Gap of an XYZ ferromagnet at its factorizing field on the square lattice

Spins ½ sit on the square lattice (each site has 4 neighbours). H sums a term h over the bonds: P + (1/2)Q, where P projects on |↑↑⟩ − 3|↓↓⟩ and Q on the singlet. Bound the least nonzero level Δ in the limit of large tori.

All bounds are rounded outwards (lower ones down, upper ones up). The percentage width comes from the printed bounds.

In Pauli matrices, h = 3/8 − (11/40)XX′ + (1/40)YY′ + (1/8)ZZ′ − (1/5)(Z + Z′). The two uniform products of |↑⟩ ± (√3/3)|↓⟩ have zero energy, and overlap by 1/2 per site.

Upper bounds. Call one ground state's spin 0 and the orthogonal spin 1. Then h gives 01 the energy 11/20 and 11 the energy 2/5, with amplitude 1/20 for 01 ↔ 10 and −√3/5 for 01 ↔ 11. Waves of a few flips become orthogonal to both ground states on large tori. One flip spread evenly over all sites costs 4 × 3/5 = 12/5. The normalized uniform waves of one flip and two on bonds have the matrix [[12/5,−2√6/5], [−2√6/5,37/10]], whose lowest level gives Δ ≤ 1.88. The best one-flip Bloch wave found gives Δ ≤ 2.01. Bloch waves of all configurations within 1, 2, 3, 4 moves of one flip (3, 13, 62, 306 per cell, 0.1 s) give 1.88, 1.77, 1.74, 1.73, and 62.4% of the best one's weight is on single flips. Allowing up to 5 moves gains nothing in the first 3 digits.

Lower bounds come from H² ≥ γH. In H², products of disjoint bonds are ≥ 0, and adjacent ones obey {h,h′} ≥ −c(h + h′), with c set by the worse parity sector of three spins:
on ↑↑↑, ↓↓↑, ↓↑↓, ↑↓↓: h + h′ = [[4,−6,0,−6], [−6,23,−5,0], [0,−5,10,−5], [−6,0,−5,23]]/20, {h,h′} = [[8,−42,60,−42], [−42,180,−115,61], [60,−115,50,−115], [−42,61,−115,180]]/400, c = (−7 + 3√41)/40 ≤ 0.306
Also (1/2)h ≤ h² ≤ h. So each bond is left with γ = 1/2 − 6 × 0.306 ≈ −1.3, which proves nothing.

Knabe's argument squares the star of bonds at each site, which counts each adjacent pair once and each h² twice. The star of 4 has gap ≥ 0.421 (a root of 400x⁴ − 2680x³ + 5753x² − 4484x + 1056). Then each bond is left with γ = 0.421 + 0.421 − 1 ≈ −0.16, which proves nothing.
The squares of bonds have gap 7/10. Square each instead, correct the count of h², and pay c for the adjacent pairs left over. Then each bond is left with γ = 2 × 0.7 − 1 − 2 × 0.306 ≈ −0.21, which proves nothing.

A semidefinite program instead splits H² − γH, sharing out its nearby products and each P and Q among clusters so that every cluster's operator is ≥ 0:
clusters added | shapes so far | unknown weights | Δ ≥ | seconds
three connected sites | 2 | 4 | fails (≈ −1.1) | 0.02
a site with its neighbours and all their mutual bonds | 3 | 8 | 0.0902 | 0.04
loops of 4 sites | 4 | 12 | 0.350 | 0.06
all connected sets of 4 | 8 | 39 | 0.350 | 0.1
all connected sets of 5 | 19 | 165 | 0.444 | 0.3
two loops with a common bond, up to 7 sites | 20 | 179 | 0.650 | 0.4
Without the products of disjoint bonds, the last row would give 0.0902.

So 0.650 ≤ Δ ≤ 1.73, a width of 62% of the upper bound.